Bounds on the width of the lowest band of a planar rotor in the potential 4 cos φ + 15 cos 4φ

A planar rotor has H = (n − g)² + V in units of its rotational constant, with V = 4 cos φ + 15 cos 4φ and n = −i d/dφ on functions of period 2π. A flux of g quanta threads its ring. Bound the width of the lowest band, Δ, which is the ground energy at g = ½ minus that at g = 0.

Bounds, including derived ones, are rounded outwards (lower ones down, upper ones up). The relative width of Δ's interval comes from the printed numbers.

Gauging g away makes ψ periodic at g = 0 and antiperiodic at g = ½. Let E₀ be the lowest periodic level, and E₊ and E₋ the lowest even and odd antiperiodic ones, so that Δ = min(E₊, E₋) − E₀. In z = cos φ, V = 120z⁴ − 120z² + 4z + 15. Each of these states has the sign of a known function G, so μₜ = ∫zᵗ Gψ dφ are moments of a positive measure (Handy and Bessis). Write (H − E)Gh = GR, with primes for d/dz. Then ∫GRψ = 0 for h = zᵗ is their recursion, and their Hankel minors are nonnegative.
For E₀, with G = 1 and μ₀ = 1:
  R = (z² − 1)h″ + zh′ + (120z⁴ − 120z² + 4z + 15 − E)h
  120μₜ₊₄ − 120μₜ₊₂ + 4μₜ₊₁ + [(t² + 15) − E]μₜ − t(t − 1)μₜ₋₂ = 0
  μ₄ = (−15 + E − 4μ₁ + 120μ₂)/120
  μ₅ = (−16μ₁ + Eμ₁ − 4μ₂ + 120μ₃)/120
  μ₆ = (−13 + E − 4μ₁ + 101μ₂ + Eμ₂ − 4μ₃)/120
  μ₂μ₄ − μ₃² = (−15μ₂ + Eμ₂ − 4μ₁μ₂ + 120μ₂² − 120μ₃²)/120 ≥ 0
For E₊, with G = cos(φ/2) and μ₀ = 1:
  R = (z² − 1)h″ + (2z − 1)h′ + (120z⁴ − 120z² + 4z + 15.25 − E)h
  120μₜ₊₄ − 120μₜ₊₂ + 4μₜ₊₁ + [0.25(4t² + 4t + 61) − E]μₜ − tμₜ₋₁ − t(t − 1)μₜ₋₂ = 0
  μ₄ = (−61 + 4E − 16μ₁ + 480μ₂)/480
  μ₅ = (4 − 69μ₁ + 4Eμ₁ − 16μ₂ + 480μ₃)/480
  μ₆ = (−53 + 4E − 8μ₁ + 395μ₂ + 4Eμ₂ − 16μ₃)/480
  μ₂μ₄ − μ₃² = (−61μ₂ + 4Eμ₂ − 16μ₁μ₂ + 480μ₂² − 480μ₃²)/480 ≥ 0
For E₋, with G = sin(φ/2) and μ₀ = 1:
  R = (z² − 1)h″ + (2z + 1)h′ + (120z⁴ − 120z² + 4z + 15.25 − E)h
  120μₜ₊₄ − 120μₜ₊₂ + 4μₜ₊₁ + [0.25(4t² + 4t + 61) − E]μₜ + tμₜ₋₁ − t(t − 1)μₜ₋₂ = 0
  μ₄ = (−61 + 4E − 16μ₁ + 480μ₂)/480
  μ₅ = (−4 − 69μ₁ + 4Eμ₁ − 16μ₂ + 480μ₃)/480
  μ₆ = (−53 + 4E − 24μ₁ + 395μ₂ + 4Eμ₂ − 16μ₃)/480
  μ₂μ₄ − μ₃² = (−61μ₂ + 4Eμ₂ − 16μ₁μ₂ + 480μ₂² − 480μ₃²)/480 ≥ 0

An h with R > 0 contradicts this, and so excludes E. For G = 1 and E = −7,
  h = −z⁸ + z⁷ + 2.5z⁶ − 2.5z⁵ − 2.1z⁴ + 1.16z³ + 0.56z² + 0.42z + 0.056
  h′ = −8z⁷ + 7z⁶ + 15z⁵ − 12.5z⁴ − 8.4z³ + 3.48z² + 1.12z + 0.42
  h″ = −56z⁶ + 42z⁵ + 75z⁴ − 50z³ − 25.2z² + 6.96z + 1.12
  R = −120z¹² + 120z¹¹ + 420z¹⁰ − 424z⁹ − 634z⁸ + 520.2z⁷ + 510.2z⁶ − 256.7z⁵ − 210.64z⁴ + 37.8z³ + 34.72z² + 2.924z + 0.112
R is positive for −1 < z < 1, with minimum 0.0023 at z ≈ −0.903. Here h changes sign at z ≈ −0.152. Kept only where h < 0, so that hR < 0, the test function is a trial state of energy below E, so E₀ < −7.
For G = sin(φ/2) and E = −8.7,
  h = z⁸ − 2z⁷ − 4z⁶ + 2.3z⁵ + 3z⁴ + 0.4z³ + 0.75z² + 0.084z + 0.113
  h′ = 8z⁷ − 14z⁶ − 24z⁵ + 11.5z⁴ + 12z³ + 1.2z² + 1.5z + 0.084
  h″ = 56z⁶ − 84z⁵ − 120z⁴ + 46z³ + 36z² + 2.4z + 1.5
  R = 120z¹² − 240z¹¹ − 600z¹⁰ + 520z⁹ + 927.95z⁸ − 395.9z⁷ − 594.6z⁶ + 158.165z⁵ + 188.51z⁴ − 26.7z³ − 25.5615z² + 1.7318z + 1.29035
R is positive for −1 < z < 1, with minimum 0.0021 at z ≈ −0.720. As h > 0 too, the local energy E + R/h exceeds E, and E₋ > −8.7 (Barta).
The table has the best bounds found as more moments are used, each with an exactly checked h. Diagonalization guides the search for E.

moments up to | E₀ | E₊ | E₋ | Δ | seconds
z⁴ | [−17.9, 19.1] | [−17.7, 19.4] | [−17.7, 19.5] | ≤ 37.3 | 0.1
z⁶ | [−17.5, 12.7] | [−13.3, 15.2] | [−17.2, 12.3] | ≤ 29.8 | 0.1
z⁸ | [−11.5, 2.6] | [−11.1, 3.2] | [−11.4, 1.0] | ≤ 12.5 | 0.1
z¹⁰ | [−11.0, −1.7] | [−9.6, −6.3] | [−10.7, −1.6] | ≤ 4.7 | 0.2
z¹² | [−8.58, −7.2] | [−8.6, −6.5] | [−8.53, −7.62] | ≤ 0.96 | 0.2
z¹⁶ | [−8.154, −8.088] | [−7.85, −7.71] | [−8.145, −8.100] | ≤ 0.054 | 0.2
z²⁰ | [−8.1232, −8.1207] | [−7.7876, −7.7832] | [−8.1226, −8.1212] | ≤ 0.002 | 0.3
z²⁴ | [−8.121984, −8.121928] | [−7.785286, −7.78518] | [−8.121948, −8.121922] | ≤ 0.000062 | 0.5
z²⁸ | [−8.12195632, −8.12195540] | [−7.7852411, −7.7852396] | [−8.12193467, −8.12193433] | [0.00002073, 0.00002199] | 0.7
z³² | [−8.121955869, −8.121955857] | [−7.785240329, −7.785240312] | [−8.1219345018, −8.1219344984] | [0.0000213552, 0.0000213706] | 1

The last interval for Δ has a width of 7.2×10⁻⁴ times its midpoint. At g = ½ the ground state is odd about φ = 0 in this gauge, and the first excitation energy lies in [0.3366941694, 0.3366941898].

The same method gives Δ as the moment of inertia is scaled, with V and the unit of energy kept. The factors 2 and 3 were not tried, as diagonalization gives too small a Δ there.

factor | Δ
0.5 | [0.0040360, 0.0040387]
1 | [0.0000213552, 0.0000213706]